Frustrating spins 1/2 on a triangulated polyhedron with 10 vertices

All 10 sites have spin s = 1/2. H = Σ J Sᵢ·Sⱼ over 24 bonds:
J = 1 on 1–3, 1–7, 1–8, 2–3, 2–6, 2–7, 4–5, 4–10, 5–6, 5–9, 8–10, 9–10
J = x on 1–2, 3–4, 3–6, 3–8, 4–6, 4–8, 5–10, 6–7, 6–9, 7–8, 7–9, 8–9
As x rises from 0, bound the first point x* at which the ground state's total spin changes.

Bounds are rounded outwards (lower ones down, upper ones up), and the intercepts and slopes of the states' lines are rounded up. Percentages come from the printed bounds.

Write H = A + xB. For x ≤ 0, Lieb–Mattis applies to the sublattices {1,2,5,10} and {3,4,6,7,8,9}, of spins 4×1/2 = 2 and 6×1/2 = 3, so S = 1. Let E be the lowest energy with S = 1, and F that of the other 5 sectors. Certified diagonalization (<0.1 s) gives, at x = 0:
S | multiplets | energy ≥ | slope ⟨B⟩ ≤
0 | 42 | −4.246 | 0.159
1 | 90 | −4.807 | 2.301
2 | 75 | −3.564 | 2.445
3 | 35 | −1.809 | 2.623
4 | 9 | 0.499 | 3.001
The one sector left out has energy ≥ 2.999.

Split B into solvable pieces, with S(…) summing spins:
  0.5 S(6,8)·S(3,4,7,9) ≥ −0.5×1×(2 + 1) = −1.5
  0.25 S(3,4,6)² ≥ 0.25×(1/2)×(3/2) = 0.1875; likewise S(3,4,8)², S(6,7,9)² and S(7,8,9)²
  S₁·S₂ ≥ −(1/2)×(1/2 + 1) = −0.75; likewise S₅·S₁₀
Pairs in several pieces get their full J: 2×0.5 = 1 on 3–4, 3–6 (and pairs equivalent by symmetry). Subtract the squares' s(s+1) terms, 3×0.75 = 2.25. So B ≥ −1.5 + 4×0.1875 − 2×0.75 − 2.25 = −4.5. By Weyl, F ≥ −4.246 − 4.5x while E's state at x = 0 gives E ≤ −4.806 + 2.301x, so x* ≥ 0.56/6.801 ≥ 0.0823.

E and F are concave, so they lie above their chords and below their states' lines ⟨A⟩ + x⟨B⟩. The spin holds while one of E's lines is under F's chords, and has changed once one of F's lines is under E's chords. A coarse scan first finds the spin changed at x = 0.5, so start there.
x = 0.5: E ≥ −3.977 with line −4.23 + 0.509x, and F ≥ −4.371 (S = 0) with line −3.971 − 0.796x.
  −4.806 + 2.301x minus F's chord is −0.56 at 0 and 0.7155 at 0.5, so x* ≥ 0.5×0.56/1.2755 ≥ 0.21.
  −3.971 − 0.796x minus E's chord is 0.836 at 0 and −0.392 at 0.5, so x* ≤ 0.5×0.836/1.228 ≤ 0.35.
x = 0.3: E ≥ −4.2 with line −4.685 + 1.623x, and F ≥ −4.262 (S = 0) with line −4.167 − 0.313x.
  −4.685 + 1.623x minus F's chord is −0.439 at 0 and 0.0639 at 0.3, so x* ≥ 0.3×0.439/0.5029 ≥ 0.261.
  −4.167 − 0.313x minus E's chord is 0.64 at 0 and −0.0609 at 0.3, so x* ≤ 0.3×0.64/0.7009 ≤ 0.274.
x = 0.27: E ≥ −4.2495 with line −4.717 + 1.7321x, and F ≥ −4.2528 (S = 0) with line −4.1845 − 0.2525x.
  −4.717 + 1.7321x minus F's chord is −0.471 at 0 and 0.003467 at 0.27, so x* ≥ 0.27×0.471/0.474467 ≥ 0.2680.
  −4.1845 − 0.2525x minus E's chord is 0.6225 at 0 and −0.003175 at 0.27, so x* ≤ 0.27×0.6225/0.625675 ≤ 0.2687.

So 0.2680 ≤ x* ≤ 0.2687. The width is 0.26% of the lower end, and Weyl's bound reached 31% of that end. To first order in x, S = 0 would cross at (−4.246 + 4.807)/(2.301 − 0.159) ≈ 0.262. Classical spins start to cant near 0.167. Further diagonalization finds a ground state with S = 0 at x = 0.27, 0.5, 1, 1.5, 2, 3, 5 and 10.